The magnetization curve of the spin-(½, ½, 1, ½, ½) Heisenberg kagome strip

Each cell n ∈ ℤ has spins aₙ, bₙ, cₙ, dₙ and fₙ of lengths ½, ½, 1, ½ and ½ (ħ = 1), and

H = H₀ − h Sᶻ_total, with H₀ = Σₙ [aₙ·cₙ + bₙ·cₙ + cₙ·dₙ + cₙ·fₙ + 0.25 (aₙ·dₙ + bₙ·fₙ) + 0.5 (dₙ·aₙ₊₁ + fₙ·bₙ₊₁)].

Bound M, the ground state's Sᶻ per cell, for h ≥ 0.

Bounds on energies, M and h are rounded outwards (lower ones down, upper ones up). Widths come from the printed bounds.

Let e(h) be the ground-state energy per cell. At h = 1.75, the translates of

K = a₁·c₁ + b₁·c₁ + c₁·d₁ + c₁·f₁ + 0.25 a₁·d₁ + 0.25 b₁·f₁ + 0.5 d₁·a₂ + 0.5 f₁·b₂ − 1.5 aᶻ₁ − 0.25 aᶻ₂ − 1.5 bᶻ₁ − 0.25 bᶻ₂ − 1.75 cᶻ₁ − 1.75 dᶻ₁ − 1.75 fᶻ₁

add up to H. The lowest sectors of K begin at −4.446 for total Sᶻ = 0 (50 states), −4.546 for 1 (41), −4.567 for 2 (22) and −4.222 for 3 (7). So e(1.75) ≥ −4.567.

Below, L ≤ e comes in the same way from clusters of up to nine spins, with the best added operator that cancels between translates. These are separate certificates, which are not printed, and L(1.75) = −4.5202 improves on the bound from K. A matrix-product state with ⟨H₀⟩ ≤ ε and magnetization m (both rounded safely) gives e ≤ U = ε − hm, rounded up. Reversing all spins shows that M ≥ 0 for h > 0. A ground state at h is a trial state at h′, so (h′ − h)M ≤ U(h) − L(h′), and the best h′ on each side gives the last column. A cluster certificate proves M = 3 for h > 3.187.

h | ε | m | U | L | proved M
0 | −3.148 | 0 | −3.148 | −3.207 | within ±0.30
0.25 | −3.1043 | 0.2447 | −3.1654 | −3.222 | 0 to 0.60
0.5 | −2.9329 | 0.6942 | −3.28 | −3.313 | 0.23 to 0.99
0.75 | −2.7618 | 1 | −3.5118 | −3.528 | 0.79 to 1.01
1 | −2.7618 | 1 | −3.7618 | −3.774 | 0.935 to 1.012
1.25 | −2.7618 | 1 | −4.0118 | −4.0211 | 0.967 to 1.017
1.5 | −2.7618 | 1 | −4.2618 | −4.2699 | 0.978 to 1.034
1.75 | −2.7618 | 1 | −4.5118 | −4.5202 | 0.98 to 1.20
2 | −2.0082 | 1.3888 | −4.7858 | −4.81 | 1.06 to 1.77
2.25 | −0.7179 | 2 | −5.2179 | −5.2266 | 1.63 to 2.02
2.5 | −0.7179 | 2 | −5.7179 | −5.7241 | 1.965 to 2.022
2.75 | −0.7179 | 2 | −6.2179 | −6.2234 | 1.982 to 2.049
3 | −0.3025 | 2.1388 | −6.7189 | −6.73 | 1.98 to 2.63
3.25 | 2.375 | 3 | −7.375 | −7.375 | 3

The trial energy −2.7618 − h exceeds L(0.75) by at most 0.0162 and L(1.75) by at most 0.0084, so 1 − 0.0162/(h − 0.75) ≤ M ≤ 1 + 0.0084/(1.75 − h) in between. For 1 ≤ h ≤ 1.5, this keeps M within 0.935 to 1.034, where 1 is 1/3 of saturation. The trial state at h = 0.75 has, averaged over n, ⟨aᶻₙ⟩ = 0.346, ⟨bᶻₙ⟩ = 0.346, ⟨cᶻₙ⟩ = −0.383, ⟨dᶻₙ⟩ = 0.346, ⟨fᶻₙ⟩ = 0.346, ⟨aₙ·cₙ⟩ = −0.741, ⟨bₙ·cₙ⟩ = −0.741, ⟨cₙ·dₙ⟩ = −0.741, ⟨cₙ·fₙ⟩ = −0.741, ⟨aₙ·dₙ⟩ = 0.248, ⟨bₙ·fₙ⟩ = 0.248, ⟨dₙ·aₙ₊₁⟩ = 0.079 and ⟨fₙ·bₙ₊₁⟩ = 0.079.

The trial energy −0.7179 − 2h exceeds L(2.25) by at most 0.0087 and L(3) by at most 0.0121, so 2 − 0.0087/(h − 2.25) ≤ M ≤ 2 + 0.0121/(3 − h) in between. For 2.375 ≤ h ≤ 2.625, this keeps M within 1.93 to 2.04, where 2 is 2/3 of saturation. The trial state at h = 2.25 has, averaged over n, ⟨aᶻₙ⟩ = 0.406, ⟨bᶻₙ⟩ = 0.406, ⟨cᶻₙ⟩ = 0.375, ⟨dᶻₙ⟩ = 0.406, ⟨fᶻₙ⟩ = 0.406, ⟨aₙ·cₙ⟩ = −0.245, ⟨bₙ·cₙ⟩ = −0.245, ⟨cₙ·dₙ⟩ = −0.245, ⟨cₙ·fₙ⟩ = −0.245, ⟨aₙ·dₙ⟩ = 0.249, ⟨bₙ·fₙ⟩ = 0.249, ⟨dₙ·aₙ₊₁⟩ = 0.138 and ⟨fₙ·bₙ₊₁⟩ = 0.138.

At h = 1.25, the rows 0.75 and 1.75 give (−3.528 + 4.0118)/0.5 ≤ M ≤ (−4.0118 + 4.5202)/0.5. That interval depends on the cluster (a run of sites in the order a₁, b₁, c₁, d₁, f₁, a₂, …) as follows. The row a₁…b₂ beats the −4.567 of K on the same cluster, because K has only simple weights and no other added operator.

best of up to three clusters of each length, by the sum of both L | L(0.75) | L(1.75) | M(1.25) | width, as a part of saturation | time
a₁…b₂ | −3.544 | −4.561 | 0.93 to 1.10 | 5.7% | 0.4 s
a₁…c₂ | −3.542 | −4.5206 | 0.939 to 1.018 | 2.6% | 2 s
first table (up to 9 spins) | −3.528 | −4.5202 | 0.967 to 1.017 | 1.7% | 9 s

The rounded table can't prove an exactly flat plateau, but it limits how wide one can be. A state of magnetization M has ⟨H₀⟩ ≥ L + hM for every row of the first table. To be a ground state it must lie at or below every trial energy, which is possible only between the fields listed here for chosen values of M.

M | ⟨H₀⟩ ≥ | lowest h | highest h
0 | −3.207 | 0 | (−2.9329 + 3.207)/0.6942 ≤ 0.40
1 | −2.7699 | (−2.7699 + 2.9329)/(1 − 0.6942) ≥ 0.53 | (−2.0082 + 2.7699)/(1.3888 − 1) ≤ 1.96
2 | −0.7234 | (−0.7234 + 2.0082)/(2 − 1.3888) ≥ 2.10 | (−0.3025 + 0.7234)/(2.1388 − 2) ≤ 3.04